Ground-state conditions on ⟨X⟩ for the transverse-field Ising ferromagnet on the bilayer square-kagome lattice, J = (−1, −1, −1, −1), h = 1.5

Spins 1/2 with Pauli matrices X, Y, Z sit on the infinite bilayer square-kagome lattice. Its 2D cell has twelve sites (A1 to A4, B1 to B8), and B4(0,1) is B4 shifted by (0,1) cells. Each cell's 30 bonds form four symmetry classes:
class 1, J₁ = −1: A1–B1, A1–B2, A1–B4(0,1), A1–B5(0,1), A2–B3, A2–B6(0,1), A2–B7, A2–B8(0,1), A3–B1, A3–B2(−1,0), A3–B4, A3–B5(−1,0), A4–B3(−1,0), A4–B6, A4–B7, A4–B8(−1,0) (in a layer, making separate nets)
class 2, J₂ = −1: B1–B2, B1–B4, B2–B5, B3–B7, B3–B8, B4–B5, B6–B7, B6–B8 (in a layer, making squares)
class 3, J₃ = −1: A1–A2, A3–A4 (rungs, making dimers)
class 4, J₄ = −1: B1–B7, B2–B3, B4–B6, B5–B8 (rungs, making dimers)
H = Σ J ZᵢZⱼ − h Σ Xᵢ counts each bond once, with h = 1.5. Bound x(A), the mean of ⟨X⟩ over the A sites, from both sides, for every periodic state that has the least energy per site, e.

Bounds and ranges are rounded outwards (lower ends down, upper ends up). Widths and percentages come from the printed numbers.

Let z₁, z₂, z₃, z₄ be the means of ⟨ZZ⟩ over each class and x(A), x(B) those of ⟨X⟩ over each letter's sites. Then e = −(4/3)z₁ − (2/3)z₂ − (1/6)z₃ − (1/3)z₄ − 0.5 x(A) − x(B). A ground state is stationary, ⟨[H, O]⟩ = 0 for any local O. It is also stable, ⟨P†[H, P]⟩ ≥ 0, as no local operator P can lower its energy (Bratteli–Kishimoto–Robinson). Both conditions are linear in the state, so they survive averaging over symmetries.

Call A1 site 0 and its neighbours B1, B2, B4(0,1), B5(0,1), A2 sites 1 to 5. Then
  [H, Z₀]/2i = 1.5 Y₀
  [H, Y₀]/2i = −1.5 Z₀ + X₀Z₁ + X₀Z₂ + X₀Z₃ + X₀Z₄ + X₀Z₅
For P = aZ₀ + ibY₀, stability reads a²(1.5 x(A)) + 2ab(1.5) + b²(1.5 x(A) + 4z₁ + z₃) ≥ 0 for all real a and b. So x(A) > 0 and, since |⟨ZZ⟩| ≤ 1, the determinant gives 1.5 x(A)² + 5x(A) ≥ 1.5. That alone proves x(A) ≥ 0.276.
Stationarity of Y₀Z₁, with equivalent strings merged, is
  x(A) + 1.5 ⟨Y₀Y₁⟩ − 1.5 z₁ + ⟨X₀Z₁Z₂⟩ + ⟨X₀Z₁Z₃⟩ + ⟨X₀Z₁Z₄⟩ + ⟨X₀Z₁Z₅⟩ = 0.

Any state bounds e from above. These repeat a unit along the given cell vectors, perhaps with commuting or disjoint gates on top, so that interval arithmetic can evaluate them on the infinite lattice.
optimized unit | repeated by | e ≤
twelve unentangled spins | (1,0) (0,1) | −2.725 + 10⁻⁶
twelve spins with 30 commuting gates exp(−iθSᶻSᶻ), one a bond, in local axes | (1,0) (0,1) | −2.7262
one 16-site and one 8-site cluster | (1,1) (1,−1) | −2.7259
two 12-site clusters joined by four 4-site gates | (1,0) (0,2) | −2.7262

The matrix ⟨P†Q⟩ over any list of operators is positive semidefinite in every state. A ground state averaged over symmetries keeps its energy, so entries can be equated under translations and 16 point operations, and many vanish or coincide by spin symmetries and time reversal. Optimizing over the remaining entries, or moments, is a semidefinite program, whose dual certificate is verified in interval arithmetic. Lists are centred on A1 and B1, with 1 included, and reach is the sum of an operator's sites' distances from the centre, in bonds. This positivity uses X, Y, Z to reach 3 (108+108); H's own bond strings to reach 4 (31+29); other Pauli strings on bonds to reach 2 (56+56). Stability uses X, Y, Z to reach 1 (18+18); bond strings to reach 1 (45+45). The equations come from those short products O of two listed operators whose commutator needs no new moment. Each row minimizes and maximizes x(A), and also e where no trial energy is assumed.
row | constraints | moments | equations | x(A) | width, of the possible 2 | e | seconds for x(A)
1 | positivity, and e at most the unentangled state's | 1259 | 0 | 0.241 to 0.376 | 6.8% | ≥ −2.7290 | 2
2 | positivity, and e at most the best trial state's | 1259 | 0 | 0.253 to 0.364 | 5.6% | ≥ −2.7290 | 2
3 | positivity and stationarity, with no trial state | 1259 | 32 | −0.953 to 0.953 | 95% | −2.7287 to 1.9132 | 2
4 | row 3, and stability for P on one site | 1259 | 32 | 0.299 to 0.938 | 32% | −2.7287 to −1.5270 | 3
5 | row 3, and stability for sums of one-site operators | 1259 | 32 | 0.300 to 0.928 | 31% | −2.7287 to −1.6614 | 2
6 | row 5, with bond strings in those sums | 1427 | 68 | 0.303 to 0.903 | 30% | −2.7283 to −1.7911 | 3
7 | row 6 without stationarity | 1427 | 0 | 0.303 to 0.923 | 31% | −2.7286 to −1.7507 | 3
8 | row 6, and e at most the best trial state's | 1427 | 68 | 0.303 to 0.314 | 0.55% | ≥ −2.7283 | 3
9 | row 8 with longer lists | 3247 | 247 | 0.303 to 0.309 | 0.30% | ≥ −2.7272 | 33

Row 9 takes other Pauli strings on bonds to reach 3 (184+184) for positivity and X, Y, Z to reach 2 (54+51) for stability. The trial energy alone (row 2) leaves a window of 0.111, stability and stationarity alone (row 6) leave 0.6, and together (row 8) they leave 0.011. With no wavefunction at all, the conditions prove e ≤ −1.7911, which is weaker than even the unentangled state.

The rows' certificates aren't printed. Row 9 gives the best lower bound on e, and a trial state the best upper one. So −2.7272 ≤ e ≤ −2.7262. Quantum Monte Carlo on 768 sites at temperature 1/10 gives an uncertified −2.7259 ± 0.0004, which is 0.0003 above the upper bound, but within its error of it.
The result is 0.303 ≤ x(A) ≤ 0.309, from row 9. The unentangled state has 0.300, which is ruled out, and the best trial state has 0.303. Row 8 also bounds other symmetry-averaged means:
mean | proved range
z₁ | 0.901 to 0.909
z₂ | 0.901 to 0.909
z₃ | 0.899 to 0.909
ZZ on A1–B3 (2 steps apart) | 0.898 to 0.908
ZZ on A1–B4 (2 steps apart) | 0.897 to 0.908
ZZ on A1–B6 (3 steps apart) | 0.896 to 0.909

At other fields, row 6 needs no trial state to give:
h | x(A) | e | width of e's range, relative to its lower end
0.5 | 0.100 to 0.855 | −2.5251 to −0.7907 | 69%
1 | 0.200 to 0.896 | −2.6007 to −1.3074 | 50%
2 | 0.408 to 0.897 | −2.9093 to −2.2644 | 22%
2.5 | 0.515 to 0.904 | −3.1458 to −2.7365 | 13%
3.5 | 0.736 to 0.936 | −3.7954 to −3.6855 | 2.9%